How a potential on C4 polarizes the rest of furazan

Furazan, C₂H₂N₂O, is the planar ring O–N–CH–CH–N, numbered 1 to 5 in that order. The ring atoms lie on a circle in the yz plane, with z pointing from its centre to O1 and numbers increasing from +z towards +y, and outside bonds are radial. Its bonds, and their symmetric copies, are O1–N2 = 1.36, N2–C3 = 1.30, C3–C4 = 1.44 and C–H = 1.09 Å. Ĥ is the Coulomb Hamiltonian of 6 π electrons (30 more are frozen) in 5 orbitals: π₁² π₂² π₃² of Hartree–Fock (RHF) in cc-pVDZ, and the 2 virtual π combinations closest to the STO-3G space. Its rounded integrals define a finite-basis problem, not the continuum one. Energies are in Eh, with totals counted from E(RHF) = −260.562 Eh. The Fock levels are π₁ −0.695 (54% on O1), π₂ −0.452 (34% on O1), π₃ −0.431 (36% each on N2 and N5), π₄ 0.167 (30% each on N2 and N5) and π₅ 0.299 (36% each on C3 and C4). Percentages are uncertified weights of orbitals on atoms and, below, of vectors in excitations i → a of the RHF determinant (only the largest are listed).

ψ is the lowest of 28 ¹A₁ states (in C₂v), with energy E₀. Let O_b be the number of π electrons on atom b, in Löwdin-orthogonalized projections of the valence STO-3G functions. Adding −εO_a to Ĥ, where a is C4, changes ⟨O_b⟩ by εR_b to first order. Bound R_b, first when b is O1. Bounds are rounded outwards. Widths are taken from the printed bounds; other table entries, intermediate steps and diagnostics use unrounded values.

As an exception, the self-response's ratio to the uncoupled one comes from the printed numbers. Its range is rounded outwards.

R_b = 2⟨f|K⁻¹|g⟩, where K = Ĥ − E₀, and f and g are the parts of O_aψ and O_bψ orthogonal to ψ. An untimed diagonalization, then verified, supplies ψ and the gap in K ⪰ Δ for each symmetry in which f has a part:
symmetry | states | lowest state | Δ | f consists of | ‖f‖ | ‖g‖ | ⟨f, g⟩
¹A₁ | 27 | 46% π₂ → π₄ | 0.313 | 47% π₃ → π₅ and 38% π₂ → π₄ | 0.353 | 0.4288 | −0.0166
¹B₂ | 22 | 88% π₃ → π₄ | 0.426 | 72% π₂ → π₅ and 14% π₁ → π₅ | 0.4693 | 0 | 0

For any x and y, with residuals r = f − Kx and s = g − Ky, J = ⟨f, y⟩ + ⟨x, s⟩ is off by ⟨r|K⁻¹|s⟩. As ‖2K⁻¹ − 1/Δ‖ ≤ 1/Δ, R_b lies in 2J + (⟨r, s⟩ ± ‖r‖‖s‖)/Δ, summed over symmetries (Barnsley–Robinson). With x = y = 0 this is (−0.01659 ± 0.3530×0.4288)/0.313 ≈ [−0.54, 0.44]. Taking x = f/ω, with f's mean excitation energy ω = 0.536 and 0.552, and y likewise, gives −0.1204 + (−0.0007075 ± 0.05294×0.1144)/0.313 ≈ [−0.143, −0.103]. Later rows make J stationary in larger spaces: the span of O_cψ over all atoms c, or excitations of the determinant. Widths are relative to the uncertified R_b = −0.128.
x and y | dimension | ms | 2J | centre shift | ± | R_b | relative width | R_a
x = y = 0 | 0 | 0.8 | 0 | −0.053 | 0.484 | [−0.54, 0.44] | 766% | [0.00, 1.84]
x ∝ f, y ∝ g | 2 | 0.9 | −0.1204 | −0.0023 | 0.0194 | [−0.143, −0.103] | 31% | [1.262, 1.319]
span of all O_cψ | 4 | 1 | −0.1204 | −0.0062 | 0.0149 | [−0.142, −0.111] | 24% | [1.267, 1.318]
singles | 6 | 1 | −0.085 | −0.074 | 0.219 | [−0.38, 0.07] | 352% | [1.14, 1.66]
up to doubles | 27 | 1 | −0.108 | −0.034 | 0.107 | [−0.25, −0.03] | 172% | [1.19, 1.56]
up to triples | 43 | 1 | −0.1267 | −0.0043 | 0.0066 | [−0.138, −0.124] | 11% | [1.2980, 1.3034]

Pooling the symmetries, with one gap and total norms, would make the doubles' interval 1.4 times as wide. The 4 vectors made from the correlated ψ give an interval 7.1 times narrower than the 27 excitations of the determinant.

For all atoms, beside the uncertified sum over uncoupled RHF orbitals:
b | bonds from C4 | ⟨f, g⟩ | uncoupled | x ∝ f, y ∝ g | span of all O_cψ | up to triples | first of all the trial spaces to fix the sign
C4 | 0 | 0.3448 | 1.376 | [1.262, 1.319] | [1.267, 1.318] | [1.2980, 1.3034] | x ∝ f, y ∝ g
C3 | 1 | −0.0956 | −0.207 | [−0.372, −0.315] | [−0.368, −0.316] | [−0.3511, −0.3457] | x ∝ f, y ∝ g
N5 | 1 | −0.2368 | −1.030 | [−0.906, −0.842] | [−0.903, −0.844] | [−0.8829, −0.8762] | x ∝ f, y ∝ g
O1 | 2 | −0.0166 | −0.153 | [−0.143, −0.103] | [−0.142, −0.111] | [−0.138, −0.124] | x ∝ f, y ∝ g
N2 | 2 | 0.0041 | 0.014 | [0.017, 0.080] | [0.020, 0.078] | [0.0548, 0.0616] | x ∝ f, y ∝ g

Alternation of the sign with the number of bonds provably fails at O1. By the best bounds on R_a, the self-response is 0.94 to 0.95 times the uncoupled one.